The one-dimensional soft-Coulomb model of H₅²⁺

Three electrons on a continuous line repel by w(r) = 1/√(r² + 1), in atomic units. Fixed nuclei of charges 1, 1, 1, 1 and 1 at x = −6.25, −2.25, 0.25, 3.25 and 6.25 attract each with v(x) = −1/√((x + 6.25)² + 1) − 1/√((x + 2.25)² + 1) − 1/√((x − 0.25)² + 1) − 1/√((x − 3.25)² + 1) − 1/√((x − 6.25)² + 1). E is the lowest doublet, and E′ the lowest quartet. Nuclear repulsion is not included.

Bounds, including those on v, orbital energies and Onsager's cost, are rounded outwards (lower ones down, upper ones up). Gaps and the percentage recovered come from the printed numbers.

Cutting the line at ±13 with Neumann conditions can only lower E, and v ≥ −0.445 outside. With one, two or three electrons out there, their repulsion dropped and the rest bounded as below, the energy is at least −3.207 − 0.445 = −3.652, −1.801 − 2 × 0.445 = −2.691 or −3 × 0.445 = −1.335. So a lower bound for |x| < 13 holds on the whole line, up to −3.652.

At the nuclei, v(−6.25) = −1 − 1/√17 − 1/√43.25 − 1/√91.25 − 1/√157.25 = −1.579, v(−2.25) = −1/√17 − 1 − 1/√7.25 − 1/√31.25 − 1/√73.25 = −1.910, v(0.25) = −1/√43.25 − 1/√7.25 − 1 − 1/√10 − 1/√37 = −2.004, v(3.25) = −1/√91.25 − 1/√31.25 − 1/√10 − 1 − 1/√10 = −1.916 and v(6.25) = −1/√157.25 − 1/√73.25 − 1/√37 − 1/√10 − 1 = −1.677. Inside the cuts, orbitals 1 to 5 have energies of at least −1.801, −1.640, −1.465, −1.319, −1.232. Dropping w gives E ≥ −2 × 1.801 − 1.640 = −5.242.

Onsager: w is positive definite, so the three electrons with countercharges 0.4, 0.6, 0.7, 0.7 and 0.4 at −6.25, −2.25, 0.25, 3.25 and 6.25 have energy ≥ 0, self-terms included. In place of their repulsion, v becomes −0.6/√((x + 6.25)² + 1) − 0.4/√((x + 2.25)² + 1) − 0.3/√((x − 0.25)² + 1) − 0.3/√((x − 3.25)² + 1) − 0.6/√((x − 6.25)² + 1), at a cost of ½(3 + 0.4² + 0.6² + 0.7² + 0.7² + 0.4²)w(0) + 0.42w(2.5) + 0.77w(3) + 0.24w(4) + 0.42w(5.5) + 0.28w(6) + 0.28w(6.5) + 0.24w(8.5) + 0.28w(9.5) + 0.16w(12.5) ≤ 3.022. The new levels inside the cuts give E ≥ −2 × 0.688 − 0.650 − 3.022 = −5.048, recovering 19% of w's effect (about 1.00).

A preliminary trial state gives E ≤ −4.24. Bazley's inequality w ≥ P[P(w + c)⁻¹P]⁻¹P − c holds for any projection P and shift c > 0. If P keeps the orbital products with energy under the cutoff −4.24 + 3c, all others stay at or above −4.24, and a finite matrix gives the bound. Projected singly, the pairs in the orbitals (1,1,2), even or odd under exchange, would trade means for harmonic means:
pair | number | ⟨w⟩ | 1/⟨1/(w + 0.02)⟩ − 0.02
(1,1) even | 1 | 0.567 | 0.445
(1,2) odd | 1.5 | 0.404 − 0.122 ≈ 0.282 | 0.242
(1,2) even | 0.5 | 0.404 + 0.122 ≈ 0.526 | 0.395
First order is about −5.242 + 0.567 + 1.5 × 0.282 + 0.5 × 0.526 ≈ −3.989. The cutoff −4.18 keeps 42 doublets and gives −4.247. The best trial state's main configurations in the first eight orbitals have these uncertified weights.
orbitals | energy | in that matrix's lowest state | in the best trial state
(1,1,2) | −2 × 1.801 − 1.640 = −5.242 | 0.4329 | 0.4104
(1,2,3) | −1.801 − 1.640 − 1.465 = −4.906 | 0.1877 | 0.1932
(1,1,4) | −2 × 1.801 − 1.319 = −4.921 | 0.1528 | 0.1588
(1,3,4) | −1.801 − 1.465 − 1.319 = −4.585 | 0.0610 | 0.0657
(1,2,4) | −1.801 − 1.640 − 1.319 = −4.760 | 0.0432 | 0.0444
(1,2,5) | −1.801 − 1.640 − 1.232 = −4.673 | 0.0368 | 0.0391
(1,1,3) | −2 × 1.801 − 1.465 = −5.067 | 0.0302 | 0.0249
all others | – | 0.0554 | 0.0635

Rayleigh–Ritz with walls at ±13 gives upper bounds, and gaps are relative to w's effect, 1.00.
c | cutoff | Neumann states | lower | upper | gap | time
0.02 | −4.18 | 42 | −4.2462 | −4.2388 | 0.74% | 70 ms
0.2 | −3.64 | 115 | −4.2436 | −4.2415 | 0.21% | 80 ms
0.5 | −2.74 | 374 | −4.24263 | −4.24209 | 0.054% | 0.16 s
1 | −1.24 | 1223 | −4.24236 | −4.24223 | 0.013% | 1.5 s
With fewer states, Neumann cuts at ±8 give −4.272 inside and −4.209 outside, and walls there give −4.221. Neumann cuts at ±10 give −4.244 inside and −3.857 outside, and walls there give −4.241. Altogether −4.24236 ≤ E ≤ −4.24223.

The same method encloses the other state.
state | bound without w (inside the cuts) | main orbitals and weight | lower | upper | minus E
lowest quartet | −4.906 | (1,2,3), 53% | −4.191941 | −4.191912 | [0.050289, 0.050448]

Moving the five nuclei gives:
spacings | nuclear repulsion | that plus E | E′ − E
3, 1.5, 2, 2 | 2.9473 | [−2.24029, −2.23939] | [0.18230, 0.18351]
3.5, 2, 2.5, 2.5 | 2.4169 | [−2.23815, −2.23762] | [0.09619, 0.09688]
4, 2.5, 3, 3 | 2.042995 | [−2.19937, −2.19923] | [0.050289, 0.050448]
4.5, 3, 3.5, 3.5 | 1.7671 | [−2.15149, −2.15123] | [0.02563, 0.02603]
5.5, 4, 4.5, 4.5 | 1.3892 | [−2.06756, −2.06739] | [0.00656, 0.00678]
The total rises at each step outwards.